Closed-form bounds for a C₂₀H₁₄ hydrocarbon with four hexagons in the Hubbard model

The molecule is C₂₀H₁₄, with the SMILES C=C1C=C2C=C3C=CC4=CC=CC=C4C3=CC2=CC1=C. Its 20 carbons, numbered in that order, have one π orbital each, and the 23 bonds are 1–2–…–20, 2–19, 4–17, 6–15 and 9–14. The Hamiltonian is H = −t Σ hᵢⱼ + U Σ nᵢ↑nᵢ↓, where hᵢⱼ = Σσ (c†ᵢσ cⱼσ + h.c.) hops along a bond. Here t = 1 and U = 8, so energies are in units of t.

We bracket E₀, the lowest energy of this finite lattice model with 20 π electrons, from the bond graph and its spectrum. Working figures are rounded, while bounds come from interval arithmetic.

Bounds are rounded outwards (lower ones down, upper ones up), and working figures to the nearest. Gaps and percentages come from the printed bounds, and a percentage after “at least” is rounded down.

The graph is bipartite, with the 10 atoms 1, 3, 5, 7, 9, 11, 13, 15, 17 and 19 on one sublattice and 10 on the other, so by Lieb's theorem the ground state has spin 0. Its adjacency matrix A has no zero eigenvalues, and the eigenvalues are ±x, where y = x² solves y¹⁰ − 23y⁹ + 219y⁸ − … + 4 = 0. So x = 2.4988, 2.2486, 1.8673, 1.5456, 1.4142, 1.2790, 1.0863, 0.7791, 0.6200 and 0.1299. Dropping the repulsion gives E₀ ≥ −2Σx ≥ −26.938.

At half filling the repulsion equals 4Σ(nᵢ − 1)². Give each atom all of its repulsion and half of each hop. Its d neighbours act as one orbital with hopping √d/2, so that star's lowest energy is 2 − √(4 + d). With two of degree 1, 10 of degree 2 and eight of degree 3, E₀ ≥ −2×0.2361 − 10×0.4495 − 8×0.6458 = −10.1336.

Langer and Mattis's bound splits H − 40 by spin, into two copies of Tσ + 2Σsᵢ(nᵢσ − ½), where Tσ is one spin's hopping and sᵢ = 2nᵢ,−σ − 1 = ±1 is conserved. With s the diagonal matrix of those signs, each is at least −½tr√(A² + 4 − 2(As + sA)). Changing sign on one sublattice reverses only the last term, so by concavity it can be dropped:
E₀ ≥ 40 − tr√(A² + 4) ≈ 40 − 2(3.2006 + 3.0094 + 2.7362 + 2.5276 + 2.4495 + 2.3740 + 2.2760 + 2.1464 + 2.0939 + 2.0042) = −9.6356, and the certified bound is E₀ ≥ −9.636.

Counting closed walks avoids the eigenvalues. From tr A² = 46, Jensen's inequality gives E₀ ≥ 40 − 20√(23/10 + 4) ≥ −10.200. The graph has 23 bonds, 34 two-bond paths, 48 three-bond paths, eight three-armed stars and four 6-cycles, so tr A⁴ = 2×23 + 4×34 = 182 and tr A⁶ = 2×23 + 12×34 + 6×48 + 12×8 + 12×4 = 886. The Gauss rule with these moments of y = x² has nodes at the roots of 127y² − 779y + 636, 0.970 and 5.164, with weights 13.657 and 6.343. It can only overestimate √(y + 4), whose fourth derivative is negative, so E₀ ≥ −9.648, which recovers 98% of the 0.564 that Jensen lost.

For upper bounds, let the two spins fill the negative levels of −A with opposite staggered potentials ±Δ. At Δ = 3.7, with ω = √(x² + Δ²), each eigenvalue ±x contributes −x²/ω to the hopping energy and Δ/ω to the total staggered moment.

x | eigenvalues | ω | x²/ω | Δ/ω
2.4988 | 2 | 4.4648 | 1.3985 | 0.8287
2.2486 | 2 | 4.3297 | 1.1678 | 0.8546
1.8673 | 2 | 4.1445 | 0.8413 | 0.8927
1.5456 | 2 | 4.0098 | 0.5958 | 0.9227
1.4142 | 2 | 3.9611 | 0.5049 | 0.9341
1.2790 | 2 | 3.9148 | 0.4179 | 0.9451
1.0863 | 2 | 3.8562 | 0.3060 | 0.9595
0.7791 | 2 | 3.7811 | 0.1605 | 0.9786
0.6200 | 2 | 3.7516 | 0.1025 | 0.9862
0.1299 | 2 | 3.7023 | 0.0046 | 0.9994

The hopping energy is −10.9996, and the moment per atom is m = 0.93016. Each atom's double occupancy is (1 − mᵢ²)/4, and uneven moments only lower the total, so this spin-density wave's repulsion is at most 40(1 − m²) ≈ 5.3921, and E₀ ≤ −5.607. A self-consistent unrestricted determinant reaches −5.621, with |n↑ − n↓| = 0.97 (1, 20), 0.94 (3, 5, 7, 8, 10, 11, 12, 13, 16, 18) and 0.91 (2, 4, 6, 9, 14, 15, 17, 19) on the atoms in brackets.

A product of singlets puts the six-electron ground state on the hexagons {2, 3, 4, 17, 18, 19} and {9, 10, 11, 12, 13, 14} (at most −2.0481 each) and the two-electron one on 5–6, 7–8 and 15–16 (4 − √20 = −0.4721 each), and leaves one electron on each of atoms 1 and 20. The other eight bonds average to zero, so E₀ ≤ −5.512.

With the unrestricted determinant, −9.636 ≤ E₀ ≤ −5.621, a gap of 71% of that state's binding energy from separate atoms. A matrix-product state of bond dimension 200 reaches −7.191, so at least 39% of that gap is on the upper side. Redoing the closed-form constructions at other U, with Δ retuned (to 0, the free determinant, for U ≤ 1), gives:

U | E₀ ≥ | ≤ spin-density wave | ≤ product of singlets | gap to the best of these
0.5 | −24.653 | −24.437 | −19.847 | 0.88%
1 | −22.692 | −21.937 | −17.886 | 3.4%
2 | −19.435 | −17.075 | −14.527 | 14%
4 | −14.793 | −10.490 | −9.822 | 41%
16 | −5.440 | −2.856 | −2.859 | 90%